Exactly solvable pieces for the SU(3) Heisenberg model on the bilayer maple-leaf lattice, J = (1/2, 1/4, 1, 1/4)

SU(3) spins, each with three colours, sit on the infinite bilayer maple-leaf lattice. Its 2D cell has twelve sites (A1 to A12), and A10(0,−1) is A10 shifted by (0,−1) cells. Each cell's 36 bonds form four symmetry classes:
class 1, J₁ = 1/2: A1–A2, A1–A4, A2–A4, A3–A5, A3–A10, A5–A10, A6–A9, A6–A12, A7–A8, A7–A11, A8–A11, A9–A12 (in a layer, making triangles)
class 2, J₂ = 1/4: A1–A10(0,−1), A2–A5(1,0), A3–A4, A6–A11, A7–A9(−1,0), A8–A12(0,1) (in a layer, making dimers)
class 3, J₃ = 1: A1–A3(0,−1), A1–A5(1,0), A2–A3, A2–A10(1,0), A4–A5, A4–A10(0,−1), A6–A7, A6–A8(0,−1), A7–A12(−1,0), A8–A9(−1,0), A9–A11, A11–A12(0,1) (in a layer, making hexagons)
class 4, J₄ = 1/4: A1–A12, A2–A9, A3–A11, A4–A6, A5–A7, A8–A10 (rungs, making dimers)
H = Σ J Pᵢⱼ counts each bond once, and Pᵢⱼ swaps two sites' colours. Bound the ground-state energy per site, e.

Decimal bounds are rounded outwards (lower ones down, upper ones up). Gaps and percentages come from the printed numbers.

Let pₖ be the mean of ⟨P⟩ over class k. The classes have 1, 1/2, 1 and 1/2 bonds per site, so e = (1/2)p₁ + (1/8)p₂ + p₃ + (1/8)p₄. An operator inequality on a small piece, averaged over its symmetry copies, constrains p₁, p₂, p₃ and p₄ in any state. Minimizing e under such constraints gives a lower bound. A piece's sites are numbered as listed. The sum C of all swaps within a set equals Σ (column − row) over the boxes of its Young diagram, which has at most three rows, and subsets' diagrams combine by the Littlewood–Richardson rule. Diagrams are given by row lengths, in the order of the C terms.

Single bonds allow −1 ≤ p₁, p₂, p₃, p₄ ≤ 1, so e ≥ −7/4, with the optimum p = (−1, −1, −1, −1).

Stars.
(a) On the three-arm star {A1, A12, A3(0,−1), A5(1,0)}, P₁₂+P₁₃+P₁₄ = C(1…4) − C(2…4) has minimum −2, at [2,1,1] [2,1] (C = −2, 0), and next −1, at [3,1] [3] (C = 2, 3). Its bonds 1–3, 1–4 (class 3) and 1–2 (class 4) give 2p₃ + p₄ ≥ −2, which the last optimum's −3 violates.
(b) The three-arm star {A1, A3(0,−1), A5(1,0), A10(0,−1)} has the levels of (a). Its bonds 1–4 (class 2) and 1–2, 1–3 (class 3) give p₂ + 2p₃ ≥ −2, which the last optimum's −3 violates.
(c) On the four-arm star {A1, A2, A4, A3(0,−1), A5(1,0)}, P₁₂+P₁₃+P₁₄+P₁₅ = C(1…5) − C(2…5) has minimum −2, at [2,2,1] [2,2] (C = −2, 0) and [3,1,1] [3,1] (C = 0, 2), and next −1, at [4,1] [4] (C = 5, 6). Its bonds 1–2, 1–3 (class 1) and 1–4, 1–5 (class 3) give 2p₁ + 2p₃ ≥ −2, which the last optimum's −4 violates.
By (a), (b) and (c), e = (1/8)(2p₃ + p₄) + (1/8)(p₂ + 2p₃) + (1/4)(2p₁ + 2p₃) ≥ −1/4 − 1/4 − 1/2 = −1, now at p = (0, 0, −1, 0).

Simplices gain nothing, as p = (0, 0, −1, 0) still satisfies both inequalities kept for these pieces: p₁ + p₂ + p₃ ≥ −3, from equal weights on the triangle {A1, A4, A10(0,−1)}; and 3p₁ ≥ −3, from equal weights on the triangle {A1, A2, A4}.

Complete multipartite pieces.
(d) On the square {A1, A2, A4, A5(1,0)} (opposite corners first), P₁₃+P₁₄+P₂₃+P₂₄ = C(1…4) − C(3,4) − C(1,2) has minimum −2, at [2,1,1] [2] [1,1] (C = −2, 1, −1) and [2,2] [2] [2] (C = 0, 1, 1), up to swapping like groups of sites, and next 0, for example at [2,1,1] [1,1] [1,1] (C = −2, −1, −1). Its bonds 1–3, 2–3 (class 1), 2–4 (class 2) and 1–4 (class 3) give 2p₁ + p₂ + p₃ ≥ −2, which the last optimum's −1 satisfies.
They gain nothing, as p = (0, 0, −1, 0) still satisfies all 5 inequalities kept for these pieces. The others aren't listed here.

Pieces with weighted inner bonds gain nothing, as p = (0, 0, −1, 0) still satisfies all 81 inequalities kept for these pieces, which aren't listed here.

Trial states give upper bounds.
A group of n sites, antisymmetrized in n colours, has P = −1 inside. Between groups of n and m sites with s colours in common, ⟨P⟩ = s/(nm).
Colour {A1, A3(0,−1)} with 1,2, {A2, A10(1,0)} with 2,3, {A4, A5} with 1,3, {A6, A8(0,−1)} with 1,2, {A7, A12(−1,0)} with 2,3 and {A9, A11} with 1,3, and repeat in every cell. Then p₁ = 1/4, p₂ = 1/4, p₃ = (6 × (−1) + 6 × 1/4)/12 = −3/8 and p₄ = 1/4, so e ≤ −3/16 = −0.1875.
Colour {A1, A2(0,−1), A3(0,−1)} with 1,2,3, {A4, A5, A10(0,−1)} with 1,2,3, {A6, A7, A8(0,−1)} with 1,2,3 and {A9, A11, A12(0,1)} with 1,2,3, and repeat in every cell. Then p₁ = 1/3, p₂ = 1/3, p₃ = (8 × (−1) + 4 × 1/3)/12 = −5/9 and p₄ = 1/3, so e ≤ −11/36 < −0.3055.
Random colours have e = 7/12, and the second state gains 8/9 on that.

Each row keeps the pieces above it, except in the last column. Gaps run from the exact fractions above to the −11/36 of the second state, relative to that gain.
pieces added | inequalities kept for these pieces (the strongest for each left side) | e ≥ | gap | e ≥ from these and single bonds
single bonds | 8 | −1.7500 | 163% | −1.7500
stars | 28 | −1.0000 | 78% | −1.0000
simplices | 2 | −1.0000 | 78% | −1.7500
complete multipartite pieces | 5 | −1.0000 | 78% | −1.1250
pieces with weighted inner bonds | 81 | −1.0000 | 78% | −1.1500
The last column also rests on:
  2p₃ + 2p₄ ≥ −2, from equal weights on the square {A1, A7(1,0), A12, A5(1,0)} (opposite corners first)
  2p₁ + 2p₃ ≥ −2, from equal weights on the square {A1, A10(1,0), A2, A5(1,0)} (opposite corners first)
  2p₁ − p₂ + 2p₃ ≥ −3, from weights 2 (1–2, 1–3) and −1 (2–3) on the triangle {A1, A2, A5(1,0)}
  3p₁ + p₂ + 4p₃ ≥ −4, from weights 2 (3–4, 3–5) and 1 (1–2, 1–3, 1–4, 1–5) on the 5-site piece {A1, A5(1,0), A10(0,−1), A4, A3(0,−1)}
  for complete multipartite pieces, e = (1/2)p₃ + (1/8)(2p₁ + p₂ + p₃) + (1/16)(2p₃ + 2p₄) + (1/8)(2p₁ + 2p₃) ≥ −1/2 − 1/4 − 1/8 − 1/4 = −9/8
  for pieces with weighted inner bonds, e = (7/20)p₃ + (1/8)p₄ + (1/40)(2p₁ − p₂ + 2p₃) + (3/20)(3p₁ + p₂ + 4p₃) ≥ −7/20 − 1/8 − 3/40 − 3/5 = −23/20
Of the inequalities kept in all rows together, 106 aren't printed above, as no bound in the table needs them.

So −1.0000 ≤ e ≤ −0.3055. The second state leaves slack 11/9 in (a), 11/9 in (b) and 14/9 in (c). Multiplied by 1/8, 1/8 and 1/4, that is 22%, 22% and 56% of the gap of 25/36. With e ≤ −11/36, single bonds and the lettered inequalities force p₃ ≤ 0.366.

Varying J₁ alone also uses:
  2p₁ + 2p₃ + p₄ ≥ −2, from equal weights on the five-arm star {A1, A2, A4, A12, A3(0,−1), A5(1,0)}
  2p₁ + p₂ + 2p₃ ≥ −2, from equal weights on the five-arm star {A1, A2, A4, A3(0,−1), A5(1,0), A10(0,−1)}
The bound is then a broken line:
J₁ | optimal p | e ≥
0 to 1 | (0, 0, −1, 0) | −1
1 to 2 | (−1, 0, 0, 0) | −J₁